Is there a gap in a qutrit chain with the moves 10 ↔ 20 and 11 ↔ 21?

Each site of an infinite chain has the states |0⟩, |1⟩, |2⟩, and H = Σhᵢ, where hᵢ acts on 2 consecutive sites as P₁ + P₂ + P₃, with orthogonal projectors on
P₁: |10⟩ − 2|20⟩
P₂: |11⟩ − 2|21⟩
P₃: |01⟩
Bound Δ, the infimum of the positive spectrum over all finite defects and domain walls between zero-energy states.

All bounds are rounded outwards (lower ones down, upper ones up). The percentage width comes from the printed bounds, as does the percentage after “at least”, which is rounded down.

The moves conserve the count N(1) + N(2). Up to period 3, the repeating patterns on which no term acts are 0 and 2.

Upper bounds. H maps a finite defect in such patterns only to other shapes and positions of it, and any positive level among these is at least Δ. A search of hundreds of defects for low levels gave these examples:
- …000 1 000… and …000 2 000… form a closed class, which stays in place. On it 5H = [[6,−2], [−2,4]]. Here the lowest level is (5 − √5)/5 ≤ 0.5528.
- …000 11 000…, …000 21 000…, …000 12 000… and …000 22 000… form a closed class, which stays in place. On it 5H = [[7,−2,−2,0], [−2,5,0,−2], [−2,0,9,0], [0,−2,0,4]]. Here the lowest level is at most 0.4087, a root of 25x³ − 100x² + 115x − 32.
- …000 11111 000… belongs to a closed class of 32 shapes, which stays in place. Here the lowest level is at most 0.2947.
- …222 000… reaches more than 1000 shapes. Keeping 3, 10, 40, 200, 1000 of them, always adding the narrowest neighbour (widths up to 2, 4, 6, 8, 10), and minimizing ⟨H²⟩/⟨H⟩, which ignores zero modes, gives Δ ≤ 0.467, 0.344, 0.2943, 0.271, 0.260.

On 3 sites, h₁+h₂ splits the strings on which it acts into connected classes:
001 (and 1 more with this spectrum): 1
010 020 (and 1 more with this spectrum): [[6,−2], [−2,4]]/5, characteristic polynomial 5x² − 10x + 4, eigenvalues (5 − √5)/5, (5 + √5)/5
100 200 (and 2 more with this spectrum): [[1,−2], [−2,4]]/5, eigenvalues 0, 1
101 201: [[6,−2], [−2,9]]/5, eigenvalues 1, 2
110 120 210 220 (and 1 more with this spectrum): [[2,−2,−2,0], [−2,4,0,0], [−2,0,5,−2], [0,0,−2,4]]/5, characteristic polynomial x(x − 1)(5x² − 10x + 4), eigenvalues 0, (5 − √5)/5, 1, (5 + √5)/5

A short certificate, checked exactly, is M = {h₁,h₂} + ΣᵢΣ_P aᵢ(P) Pᵢ ≥ 0, where h = ΣP:
projector | a₁, a₂ | 1 − Σa
P₁ | 0.2, 0.7 | 0.1
P₂ | 0.45, 0.45 | 0.1
P₃ | 0.7, 0.2 | 0.1
The anticommutators have total weight 1 at distance 1, as in H², and farther terms commute and have products ≥ 0. So the translates of M add up to at most H² − 0.1H, and Δ ≥ 0.1. On each class of connected states on which a term acts, M is
001: 1/5
010 020: [[31,−17], [−17,14]]/25, characteristic polynomial 125x² − 225x + 29, eigenvalues (45 − 17√5)/50, (45 + 17√5)/50
011 021: [[119,−58], [−58,36]]/100, characteristic polynomial 500x² − 775x + 46, eigenvalues 0.0618, 1.49
012: 7/10
100 200 (and 1 more with this spectrum): [[1,−2], [−2,4]]/25, eigenvalues 0, 1/5
101 201: [[16,−22], [−22,49]]/25, eigenvalues 1/5, 12/5
110 120 210 220: [[31,−36,−34,16], [−36,56,16,0], [−34,16,82,−60], [16,0,−60,56]]/100, characteristic polynomial x(10x − 7)(500x² − 775x + 46), eigenvalues 0, 0.0618, 7/10, 1.49
111 121 211 221: [[26,−26,−34,16], [−26,36,16,0], [−34,16,77,−50], [16,0,−50,36]]/100, characteristic polynomial x(20x − 9)(500x² − 650x + 1), eigenvalues 0, (65 − 29√5)/100, 9/20, (65 + 29√5)/100
112 212: [[9,−18], [−18,36]]/100, eigenvalues 0, 9/20

Lower bounds. Let εₘ be the least nonzero level of m consecutive terms with open ends. Terms more than 1 apart commute, so their products are ≥ 0, and ‖h‖ ≤ 1. Squaring the block and adding its translates, as Knabe did, then gives Δ ≥ (mεₘ − 1)/(m − 1). Gosset and Mozgunov's weights j(m + 1 − j) on the terms give (75/77)(ε₈ − 1/15) at m = 8. More flexibly, a semidefinite program makes Σᵢⱼhᵢhⱼ/(m − |i − j|) − γΣhᵢ/m + Y⊗1 − 1⊗Y ≥ 0 on the block, where Y acts on the excited states of m − 1 terms, within each class of strings that they connect. Over all translates Y cancels and only distant products are missing, so H² ≥ γH and Δ ≥ γ.
m | largest matrix | εₘ ≥ | in the class of | Knabe | Gosset–Mozgunov | unknowns in Y | γ | seconds
2 | 4 | 0.5527 | 010 | 0.1054 | 0.1054 | 3 | 0.1055 | 0.02
3 | 8 | 0.4086 | 0110 | 0.1129 | 0.150 | 26 | 0.221 | 0.06
4 | 16 | 0.3472 | 01110 | 0.1296 | 0.175 | 155 | 0.232 | 0.2
5 | 32 | 0.3144 | 011110 | 0.143 | 0.187 | 814 | 0.235 | 0.6
6 | 64 | 0.2946 | 0111110 | 0.153 | 0.1944 | 4087 | 0.236 | 11
7 | 128 | 0.2817 | 01111110 | 0.161 | 0.198 | – | not run | 0.3
8 | 256 | 0.2727 | 011111110 | 0.1688 | 0.200 | – | not run | 0.8

What mattered at m = 5. Each version of that inequality is limited by a worst block state (uncertified), whose products at distance 0, 1, … add up to about the best γ, in units of its energy. With Y = 0 it has 9, 25, 32, 25, 9% of its energy on successive terms (averaged over degenerate states), whereas Y forces equal shares.
version | % of its energy in the leading parts of h | products by distance | γ
Y = 0 | P₂: 91.0, P₁: 4.5, P₃: 4.5 | 1.000, −0.875, 0.026, 0.001, 0.0001 | 0.152
no products beyond distance 1 | P₂: 100 | 1.000, −0.831 | 0.168
full | P₂: 100 | 1.000, −0.792, 0.024, 0.003, 0.001 | 0.235

So 0.236 ≤ Δ ≤ 0.260, a width of 9.2% of the upper bound. The level ε₈ exceeds Δ by at least 4.8%.